Three strictly correlated electrons in a harmonic wire

On a continuous line, ρ is the density of oscillator levels of unit length, occupied by 1 in n = 0, 1 in n = 2 and 1 in n = 3. Pairs at distance d repel with w = 1/(d + 1). V is the least mean repulsion of any plan, a joint distribution of the three positions with density ρ.

Bounds on the repulsion are rounded outwards (lower ones down, upper ones up), but the terms of a sum to the nearest. Gaps come from the printed numbers.

Let N(x) be the mean number to the left of x. For falling, convex w, Seidl's plan is optimal (Colombo, De Pascale and Di Marino): draw t uniformly from (0, 1), and put the electrons where N(x) = t, t + 1 and t + 2. It keeps the count in every interval as steady as whole numbers allow. Here the electrons' territories meet at x = −0.64 and 0.64.

To bound its energy, cut t into K equal slices. Since w is convex, a pair's mean repulsion in a slice is at least w at its mean distance (Jensen), and at most the chord of w there, drawn across all distances that the positions' ranges allow (w at the least, if they are unbounded). For K = 5, with the chords from unrounded positions:
t | ranges of the positions | mean positions | repulsion ≥ | ≤
0 to 0.2 | −∞ to −2.20, −0.64 to −0.36, 0.64 to 1.06 | −2.524, −0.495, 0.832 | 0.3301 + 0.2296 + 0.4297 ≥ 0.989 | 1.090
0.2 to 0.4 | −2.20 to −1.86, −0.36 to −0.12, 1.06 to 1.54 | −2.026, −0.239, 1.319 | 0.3588 + 0.2301 + 0.3909 ≥ 0.979 | 0.994
0.4 to 0.6 | −1.86 to −1.54, −0.12 to 0.12, 1.54 to 1.86 | −1.704, 0.000, 1.704 | 0.3698 + 0.2269 + 0.3698 ≥ 0.966 | 0.976
0.6 to 0.8 | −1.54 to −1.06, 0.12 to 0.36, 1.86 to 2.20 | −1.319, 0.239, 2.026 | 0.3909 + 0.2301 + 0.3588 ≥ 0.979 | 0.994
0.8 to 1 | −1.06 to −0.64, 0.36 to 0.64, 2.20 to ∞ | −0.832, 0.495, 2.524 | 0.4297 + 0.2296 + 0.3301 ≥ 0.989 | 1.090

Averaging over the slices, with the last upper bound standing for V in gap/V:
K | V ≥ | V ≤ | gap/V | time
1 | 0.975 | 2.439 | 149% | 0.01 s
2 | 0.979 | 1.238 | 26% | 0.02 s
5 | 0.9804 | 1.0288 | 4.9% | 0.04 s
20 | 0.9817 | 0.9869 | 0.53% | 0.1 s
100 | 0.98186 | 0.98243 | 0.058% | 0.7 s
500 | 0.981879 | 0.981958 | 0.0080% | 4 s

The dual certificate is the Kantorovich potential u, whose slope at x is the leftward force from the other electrons when one is at x. With u(−∞) = 0, uncertified and from unrounded positions:
x | ρ | N(x) | the others | u′ | u
−3 | 0.057 | 0.013 | −0.6, 0.7 | 0.134 | 0.513
−2.5 | 0.28 | 0.087 | −0.5, 0.8 | 0.166 | 0.588
−2 | 0.61 | 0.314 | −0.2, 1.4 | 0.182 | 0.676
−1.5 | 0.52 | 0.619 | 0.1, 1.9 | 0.195 | 0.770
−1 | 0.38 | 0.824 | 0.4, 2.3 | 0.230 | 0.875
−0.5 | 0.72 | 1.095 | −2.5, 0.8 | 0.074 | 0.974
0 | 0.85 | 1.500 | −1.7, 1.7 | 0.000 | 0.989
0.5 | 0.72 | 1.905 | −0.8, 2.5 | −0.074 | 0.974
1 | 0.38 | 2.176 | −2.3, −0.4 | −0.230 | 0.875
1.5 | 0.52 | 2.381 | −1.9, −0.1 | −0.195 | 0.770
2 | 0.61 | 2.686 | −1.4, 0.2 | −0.182 | 0.676
2.5 | 0.28 | 2.913 | −0.8, 0.5 | −0.166 | 0.588
3 | 0.057 | 2.987 | −0.7, 0.6 | −0.134 | 0.513